15 spin-polarized electrons on Haldane's sphere at 2l = 25 with V₁ and V₃ repulsion

N = 15 spin-polarized electrons share the 26 orbitals of one Landau level on a sphere, a finite shell with l = 25/2. That is one flux quantum below the value 2l = (5/3) N + 1 of Jain's ν = 3/5 state. With n_m the number of pairs of angular momentum 2l − m (m odd), and Haldane's pseudopotentials V_m as coefficients,
H = n₁ + 0.75 n₃.
Bound the ground-state energy E.

Bounds are rounded outwards (lower ones down, upper ones up), and the certificate's constant down. Gaps come from the printed numbers.

The 13 numbers n_m ≥ 0 sum to 105. Spread evenly over the pair states they give 26.73, the mean energy of all 7,726,160 states. The occupations 00111111110000000111111100 of the L_z orbitals give E ≤ 22.69. An unrestricted determinant (0.2 s) gives E ≤ 22.52. The best vector in 157,004 occupation states (30 s) gives E ≤ 21.27. Gaps to the best upper bound are given as shares of the 5.46 gained below that mean.

Minimizing ⟨H⟩ over mean n_m, under conditions that every state obeys, bounds E from below. The rank-k density multipole has the square G_k = 15 + 2 Σ R_k(m) n_m ≥ 0, where the 6j symbol in R_k(m) = 26(−1)^m{25/2 25/2 25−m; 25/2 25/2 k} makes it a polynomial in x = (25 − m)(26 − m)/337.5 − 1: R₁ = x, R₂ = (675 x² + 2 x − 225)/448. The eleven holes form h_m = n_m − (2/13) w_m ≥ 0 pairs in a channel of w_m states, so n₁ ≥ 98/13, n₃ ≥ 90/13, n₅ ≥ 82/13 and so on.
The G_k with k ≤ 2 leave the bound at the trivial 0.
With G₁, …, G₃ alone, the minimum 11.68 has n₁ ≈ 11.69, n₅ ≈ 50.92, n₁₅ ≈ 38.32 and n₁₇ ≈ 4.07, where R₃ ≈ 0.025, −0.340, 0.252, −0.031 and G₁ = G₂ = G₃ = 0. Dually, with rounded multipliers, every V_m ≥ 0.2268 + 0.6334 R₁ + 0.6599 R₂ + 0.3248 R₃, and Σ R_k n_m ≥ −7.5, so E ≥ 105·0.2268 − 7.5·1.6181 ≥ 11.67.
With G₁, …, G₄ alone, the minimum 12.35 has n₁ ≈ 12.36, n₅ ≈ 48.39, n₁₃ ≈ 16.77, n₁₅ ≈ 23.19 and n₂₅ ≈ 4.29, where R₄ ≈ −0.277, 0.152, −0.341, −0.431, 1.000 and G₁ = G₂ = G₃ = G₄ = 0. Dually, again with rounded multipliers, every V_m ≥ 0.2502 + 0.6320 R₁ + 0.6814 R₂ + 0.4211 R₃ + 0.1214 R₄, so E ≥ 105·0.2502 − 7.5·1.8559 ≥ 12.35.
With G₁, …, G₈ alone, the minimum 15.42 has n₁ ≈ 15.43, n₅ ≈ 32.26, n₉ ≈ 27.75, n₁₁ ≈ 6.82, n₁₇ ≈ 13.34, n₁₉ ≈ 3.84 and n₂₅ ≈ 5.56, where R₈ ≈ −0.284, −0.242, 0.048, −0.296, 0.092, −0.367, 1.000 and G₁ = G₂ = G₃ = G₆ = G₇ = G₈ = 0.
With G₁, …, G₁₀ alone, the minimum 16.18 has n₁ ≈ 14.95, n₃ ≈ 1.65, n₅ ≈ 29.95, n₇ ≈ 1.61, n₉ ≈ 30.01, n₁₅ ≈ 14.32, n₂₁ ≈ 11.36 and n₂₃ ≈ 1.15, where R₉ ≈ −0.179, −0.165, 0.062, 0.154, −0.277, −0.164, 0.385, −0.305 and G₁ = G₂ = G₃ = G₆ = G₇ = G₈ = G₉ = 0.
Each row gives the bound, and the multipole that its minimum violates most, both from unrounded n_m.
conditions | E ≥ | gap | worst multipole | time
G_k, k ≤ 2 | 0.00 | 390% | G₃ = −87 | <1 ms
G_k, k ≤ 3 | 11.68 | 176% | G₇ = −39 | <1 ms
G_k, k ≤ 4 | 12.35 | 163% | G₇ = −50 | 1 ms
G_k, k ≤ 5 | 12.35 | 163% | G₇ = −50 | 1 ms
G_k, k ≤ 6 | 12.35 | 163% | G₇ = −50 | 2 ms
G_k, k ≤ 8 | 15.42 | 107% | G₁₃ = −20 | 3 ms
G_k, k ≤ 10 | 16.18 | 93% | G₁₉ = −11 | 3 ms
G_k, k ≤ 12 | 16.18 | 93% | G₁₃ = −9.6 | 6 ms
G_k, k ≤ 16 | 16.57 | 86% | G₁₉ = −12 | 10 ms
G_k, k ≤ 20 | 16.71 | 84% | all ≥ 0 | 10 ms
all G_k, holes | 17.57 | 68% | all ≥ 0 | 20 ms

A rounded certificate for the full linear program subtracts
0.3432 G₁ + 0.2996 G₂ + 0.1304 G₃ + 0.041 G₆ + 0.0528 G₇ + 0.019 G₈ + 0.0394 G₁₃ + 0.0786 G₁₄ + 0.0732 G₁₅ + 0.263 h₃ + 0.0209 h₂₁ + 0.0981 h₂₅
from H, leaving the constant −14.29320 and pair energies ≥ 0.30334. So E ≥ 105·0.30334 − 14.29320 ≥ 17.55. The best trial state's excess of 3.72 over that sits, by unrounded values, in h₃ (24%), G₃ (17%), G₂ (12%), G₁₄ (10%), G₁₅ (10%) and G₆ (7%), with the other 20% in smaller terms. The unrounded certificate, which isn't printed, proves the stronger 17.57.

For cubic O, O†O + OO† has no three-body part, so it constrains the n_m too. Its positivity for O = a†a†a† (T1: 33 blocks up to 4×4, 60 ms) gives 18.70 (gap 47%). Adding O = a†a†a (T2: 37 blocks up to 13×13, 0.2 s) gives 20.29 (gap 18%). In all, 20.29 ≤ E ≤ 21.27, with the lower bound from the run with T2, whose own certificate isn't printed.

The mean n_m for m ≤ 19 at each optimum, and the structure factor from all the unrounded n_m (uncertified):
m | x | spread evenly | linear program | + T1, T2 | best trial
1 | 0.78 | 15.83 | 12.38 | 13.34 | 13.49
3 | 0.50 | 14.54 | 6.92 | 9.27 | 10.36
5 | 0.24 | 13.25 | 27.70 | 19.81 | 17.84
7 | 0.01 | 11.95 | 11.12 | 12.61 | 12.72
9 | −0.19 | 10.66 | 9.06 | 12.40 | 12.34
11 | −0.38 | 9.37 | 6.70 | 9.32 | 9.51
13 | −0.54 | 8.08 | 5.91 | 6.04 | 6.96
15 | −0.67 | 6.78 | 7.72 | 5.88 | 6.14
17 | −0.79 | 5.49 | 7.75 | 5.76 | 5.39
19 | −0.88 | 4.20 | 7.19 | 4.30 | 4.36
G_k/15 for k = 1, …, 12, linear program: 0, 0, 0, 0.90, 1.83, 0, 0, 0, 0.70, 1.48, 1.09, 0.73.
+ T1, T2: 0.01, 0.08, 0.19, 1.26, 0.66, 0.38, 0.21, 0.32, 0.51, 1.04, 0.86, 0.57.
Best trial: 0.01, 0.10, 0.33, 1.08, 0.60, 0.40, 0.31, 0.35, 0.55, 0.84, 0.79, 0.55.

Adding ⟨H⟩ ≤ 21.27 and extremizing each quantity proves that every ground state has 11.01 ≤ ⟨n₁⟩ ≤ 14.91, 8.41 ≤ ⟨n₃⟩ ≤ 13.68, 5.12 ≤ ⟨G₄⟩ ≤ 24.33 and G₁ ≤ 2.92. As L(L + 1) = 168.75 G₁, its angular momentum is L ≤ 43/2, out of a possible 165/2.